Ising model on the fcc lattice, with J₁, J₂, J₃, J₄, J₅ and J₆

The infinite fcc lattice consists of the integer points (x, y, z) with x + y + z even, with metric R² = x² + y² + z². Each site has a spin σ = ±1, and H = Σ J σᵢσⱼ, counting each pair once, with couplings labelled by symmetry class.

class | R² | example | pairs per site
1 | 2 | (0,0,0) to (1,1,0) | 6
2 | 4 | (0,0,0) to (2,0,0) | 3
3 | 6 | (0,0,0) to (2,1,1) | 12
4 | 8 | (0,0,0) to (2,2,0) | 6
5 | 10 | (0,0,0) to (3,1,0) | 12
6 | 12 | (0,0,0) to (2,2,2) | 4

Bound the ground-state energy per site, E₀, for (J₁, J₂, J₃, J₄, J₅, J₆) = (−3, 1, 1, 1, −1, 1), (12, 5, 1, −3, −7, 3) and (8, 5, 1, 5, 1, −2).

With spatial averages C = ⟨σᵢσⱼ⟩, the energy per site is E = 6J₁C₁ + 3J₂C₂ + 12J₃C₃ + 6J₄C₄ + 12J₅C₅ + 4J₆C₆. An inequality that holds in every state of a small cluster can be averaged over all the cluster's symmetry images. That makes it a linear constraint on these moments in any configuration, periodic or not. Below, a, b, c, … are the values on a cluster's sites, in order, and brackets give the classes of their pairs. Each step adds a constraint that the last optimum violates, and minimizes E again. The steps were picked from a wider search, with the final certificate known.

For (−3, 1, 1, 1, −1, 1), E = −18C₁ + 3C₂ + 12C₃ + 6C₄ − 12C₅ + 4C₆. Term by term, E ≥ −55 at the moments (C₁, C₂, C₃, C₄, C₅, C₆) = (1, −1, −1, −1, 1, −1).
On the triangle a (0,0,0), b (3,1,0), c (1,0,1) [ac in class 1; bc in 3; ab in 5], ⟨(b+c−a)²⟩ = 3 − 2C₁ + 2C₃ − 2C₅ ≥ 1, as the sum is odd, so L₁ = 1 − C₁ + C₃ − C₅ ≥ 0. It was −2 at the last optimum; now linear programming gives E ≥ −31 at (1, −1, −1, −1, −1, −1).
On the straight row a (0,0,0), b (1,1,0), c (2,2,0) [ab, bc in 1; ac in 4], (a−b+c)² ≥ 1 gives L₂ = 1 − 2C₁ + C₄ ≥ 0. It was −2; now E ≥ −25 at (0, −1, −1, −1, 0, −1).
On (0,0,0), (2,2,0), (0,0,2) [ac in 2; ab in 4; bc in 6], (a+b+c)² ≥ 1 gives L₃ = 1 + C₂ + C₄ + C₆ ≥ 0. It was −2; now E ≥ −19 at (1, −1, −1, 1, −1, −1).
The certificate is E + 19 = 12L₁ + 3L₂ + 3L₃ + (1 + C₆), in which no term is negative. From above, a search of periodic cells suggests σ = −1 only where z ≡ 0, 1 mod 4 (4-site cell). Per cell 8 of 24, 4 of 12, 32 of 48, 16 of 24, 16 of 48 and 16 of 16 pairs are antiparallel, and the moments are (1/3, 1/3, −1/3, −1/3, 1/3, −1), so E₀ = −19.
Relative to the ordering energy (a uniformly random configuration’s energy minus this one’s), 19, the gap went 189%, 63%, 32%, 0, and dropping one constraint reopens it to 126% (L₁), 32% (L₂) or 32% (L₃). The simpler choice of σ = −1 only where z ≡ 0 mod 3 (3-site cell) has moments (1/9, 5/9, −1/3, 1/9, 5/9, −1/3), so the certificate's nonzero terms are L₂ = 8/9, L₃ = 4/3 and 1 + C₆ = 2/3, and it lies 3·(8/9) + 3·(4/3) + 2/3 = 22/3 above the lower bound.

For (12, 5, 1, −3, −7, 3), E = 72C₁ + 15C₂ + 12C₃ − 18C₄ − 84C₅ + 12C₆. With L₁ to L₃, E ≥ −213 at (−1, −1, −1, 1, 1, −1).
On a (2,0,0), b (0,2,0), c (0,−1,1), d (−1,0,1), e (2,1,1), f (1,2,1), g (2,0,2), k (0,2,2) [ae, bf, cd, ef, eg, fk in 1; ag, bk in 2; ac, af, bd, be, cg, dk, ek, fg in 3; ab, ce, df, gk in 4; ad, bc, cf, ck, de, dg in 5; ak, bg in 6], ⟨(a+b−2c−2d+2e+2f+g+k)²⟩ = 20 + 32C₁ + 4C₂ − 12C₄ − 32C₅ + 4C₆, so L₄ = 5 + 8C₁ + C₂ − 3C₄ − 8C₅ + C₆ ≥ 0. It was −16; now E ≥ −75 at (−1/2, −1, −1, −1, 1/2, 1).
On the sites of L₄, ⟨(a+b−c−d+e+f+g+k)²⟩ = 8 + 12C₁ + 4C₂ − 12C₅ + 4C₆, so L₅ = 2 + 3C₁ + C₂ − 3C₅ + C₆ ≥ 0. It was −1; now E ≥ −333/5 at (−3/5, 3/5, −1, −1, 3/5, 1).
On a (1,−1,0), b (0,0,0), c (3,1,0), d (3,0,1), e (0,1,1), add these lines, whose means follow the arrows:
  ab + be + cd → 3C₁
  ae − ad → 0, in class 3
  −ac → −C₄
  −(bc + bd + ce + de) → −4C₅
Over 2⁵ states the least sum is −2, so L₆ = 2 + 3C₁ − C₄ − 4C₅ ≥ 0. It was −6/5; now E ≥ −699/11 at (−3/11, −1, −1, 1/11, 3/11, 7/11).
On a (0,0,0), b (2,0,0), c (−1,1,0), d (1,1,0), e (0,−1,1), f (−1,0,1), g (2,1,1), k (1,2,1), add:
  2(bg + cf + ef + gk) − (ac + ae + af + bd + dg + dk) → 2C₁
  ab + cd → 2C₂
  2(bk + ce) + ag + ak + de + df − 2(be + ck) → 4C₃
  −2(eg + fk) → −4C₄
  −2(bc + bf + cg + ek + fg) → −10C₅
Over 2⁸ states the least sum is −6, so L₇ = 3 + C₁ + C₂ + 2C₃ − 2C₄ − 5C₅ ≥ 0. It was −20/11; now E ≥ −243/4 at (−3/4, −3/4, −1, −1/4, 0, 1).
On a (1,0,−1), b (1,−1,0), c (1,1,0), d (0,2,0), e (2,2,0), f (1,0,1), g (1,2,1), k (0,0,2), l (2,0,2), m (1,1,2) [ab, ac, bf, cd, ce, cf, cg, dg, eg, fk, fl, fm, gm, km, lm in 1; af, bc, cm, de, fg, kl in 2; ad, ae, bk, bl, ck, cl, df, dm, ef, em, gk, gl in 3; ag, bm, dk, el in 4; ak, al, am, bd, be, bg in 5; dl, ek in 6], ⟨(c+2d+2e+f+2g+2k+2l+2m−2a−2b)²⟩ = 34 + 66C₁ + 16C₂ + 16C₃ − 48C₅ + 16C₆, so L₈ = 17 + 33C₁ + 8C₂ + 8C₃ − 24C₅ + 8C₆ ≥ 0. It was −55/4; now E ≥ −9813/191 at (9/191, 43/191, −34/191, 61/191, 87/191, −1).
On a (1,0,−1), b (1,−1,0), c (0,0,0), d (2,0,0), e (0,2,0), f (2,2,0), g (1,2,1), k (0,0,2), l (2,0,2), m (1,1,2) [ab, ac, ad, bc, bd, eg, fg, gm, km, lm in 1; cd, ce, ck, df, dl, ef, kl in 2; ae, af, bk, bl, cg, cm, dg, dm, em, fm, gk, gl in 3; ag, bm, cf, cl, de, dk, ek, fl in 4; ak, al, am, be, bf, bg in 5; el, fk in 6], ⟨(2e+2f+2g+2k+2l+2m−2a−2b−c−d)²⟩ = 34 + 64C₁ + 2C₂ − 16C₃ − 16C₄ − 48C₅ + 16C₆, so L₉ = 17 + 32C₁ + C₂ − 8C₃ − 8C₄ − 24C₅ + 8C₆ ≥ 0. It was −254/191; now E ≥ −39465/769 at (−1/769, −33/769, −95/769, 219/769, 329/769, −515/769).
The certificate is E + 39465/769 = (1398/769)L₄ + (3150/769)L₅ + (4308/769)L₆ + (2538/769)L₇ + (552/769)L₈ + (33/769)L₉. Take σ = −1 only where x + y − z ≡ 0 mod 4 (2-site cell, L1₁ order). Per cell 6 of 12, 6 of 6, 12 of 24, 0 of 12, 12 of 24 and 8 of 8 pairs are antiparallel, and the moments are (0, −1, 0, 1, 0, −1), so −39465/769 ≤ E₀ ≤ −45. The gap, (4308/769)·1 + (552/769)·1 = 4860/769, comes from L₆ = 1 and L₈ = 1. The search did not close it.
Relative to the ordering energy, 45, the gap went 373%, 67%, 48%, 41%, 35%, 14%, 14%, and dropping one constraint widens it to 18% (L₄), 18% (L₅), 32% (L₆), 27% (L₇) or 35% (L₈). Dropping another loses only 0.13% (L₉) of that energy. The simpler choice of σ = +1 everywhere has moments (1, 1, 1, 1, 1, 1), so the certificate's nonzero terms are L₄ = 4, L₅ = 4, L₈ = 50 and L₉ = 18, and it lies (1398/769)·4 + (3150/769)·4 + (552/769)·50 + (33/769)·18 = 46386/769 above the lower bound.

For (8, 5, 1, 5, 1, −2), E = 48C₁ + 15C₂ + 12C₃ + 30C₄ + 12C₅ − 8C₆. With L₁ to L₉, E ≥ −125 at (−1, −1, −1, −1, −1, 1).
On a (0,0,0), b (2,0,0), c (−1,1,0), d (0,2,0), e (2,2,0) [ac, cd in 1; ab, ad, be, de in 2; ae, bd in 4; bc, ce in 5], ⟨(a+b+c+d+e)²⟩ = 5 + 4C₁ + 8C₂ + 4C₄ + 4C₅ ≥ 1, so L₁₀ = 1 + C₁ + 2C₂ + C₄ + C₅ ≥ 0. It was −4; now E ≥ −95 at (−1, 1, −1, −1, −1, 1).
On a (0,0,0), b (1,1,0), c (2,2,0), d (0,0,2), e (1,1,2), f (2,2,2), add:
  ab + bc + de + ef → 4C₁
  −2(ad + cf) → −4C₂
  −(ae + bd + bf + ce) → −4C₃
  2(ac + df) → 4C₄
  −2(af + cd) → −4C₆
Over 2⁶ states the least sum is −4, so L₁₁ = 1 + C₁ − C₂ − C₃ + C₄ − C₆ ≥ 0. It was −2; now E ≥ −79 at (−1, 1, −1, −1, −1, −1).
On a (1,0,−1), b (1,−1,0), c (0,0,0), d (2,0,0), e (−1,1,0), f (1,1,0), g (0,2,0), k (−1,0,1), l (1,0,1), m (0,1,1), o (1,2,1), p (0,0,2), r (1,1,2) [ab, ac, ad, af, bc, bd, bl, ce, cf, ck, cl, cm, df, dl, eg, ek, em, fg, fl, fm, fo, gm, go, km, kp, lm, lp, lr, mo, mp, mr, or, pr in 1; al, bf, cd, cg, cp, ef, fr, kl, lo in 2; ae, ag, am, bk, bm, bp, co, cr, dm, do, dr, el, eo, ep, fk, fp, gk, gl, gr, kr, op in 3; ak, ao, be, br, dg, dp, er, gp, ko in 4; ap, ar, bg, bo, de, dk in 5], ⟨(a+b+c+d+e+f+g+k+l+m+o+p+r)²⟩ = 13 + 66C₁ + 18C₂ + 42C₃ + 18C₄ + 12C₅ ≥ 1, so L₁₂ = 2 + 11C₁ + 3C₂ + 7C₃ + 3C₄ + 2C₅ ≥ 0. It was −18; now E ≥ −3943/143 at (2/143, −51/143, 10/143, −139/143, 96/143, 47/143).
On a (0,0,0), b (1,1,0), c (2,2,0), d (2,0,2), e (0,2,2) [ab, bc in 1; bd, be in 3; ac, ad, ae, cd, ce, de in 4], ⟨(a−b+c+d+e)²⟩ = 5 − 4C₁ − 4C₃ + 12C₄ ≥ 1, so L₁₃ = 1 − C₁ − C₃ + 3C₄ ≥ 0. It was −2; now E ≥ −543/23 at (−7/69, −37/69, 7/69, −1/3, 35/69, 1).
On the centred square a (0,0,0), b (2,0,0), c (1,1,0), d (0,2,0), e (2,2,0) [ac, bc, cd, ce in 1; ab, ad, be, de in 2; ae, bd in 4], ⟨(a+b+c+d+e)²⟩ = 5 + 8C₁ + 8C₂ + 4C₄ ≥ 1, so L₁₄ = 1 + 2C₁ + 2C₂ + C₄ ≥ 0. It was −14/23; now E ≥ −23 at (0, −1/3, 0, −1/3, 0, 1).
The certificate is E + 23 = (23/4)L₁₀ + (63/8)L₁₁ + (25/8)L₁₂ + 2L₁₃ + L₁₄ + (1/8)(1 − C₆). Take σ = −1 only where x − z ≡ 0, 1 mod 4 (4-site cell). Per cell 12 of 24, 8 of 12, 24 of 48, 16 of 24, 24 of 48 and 0 of 16 pairs are antiparallel, which matches the optimum, so E₀ = −23.
Relative to the ordering energy, 23, the gap went 443%, 313%, 243%, 20%, 2.6%, 0, and dropping one constraint reopens it to 26% (L₁₀), 81% (L₁₁), 243% (L₁₂), 17% (L₁₃) or 2.6% (L₁₄). For general couplings the multipliers are (J₂ + 46J₅ − J₁ − 10J₃ − 2J₄)/4 on L₁₀, (15J₁ − 7J₂ − 42J₃ − 2J₄ + 30J₅)/8 on L₁₁, (J₁ − J₂ + 10J₃ + 2J₄ + 2J₅)/8 on L₁₂, 2J₃ + 2J₄ − J₁ − 2J₅ on L₁₃, J₁ + J₂ − 2J₃ − 10J₅ on L₁₄ and (7J₂ + 42J₃ + 2J₄ − 15J₁ − 30J₅ − 32J₆)/8 on (1 − C₆). Varying J₃ alone, the proof holds for 41/42 ≤ J₃ ≤ 3/2.

The searches whose results were kept took 0.6 s, with candidate clusters and inequalities already listed.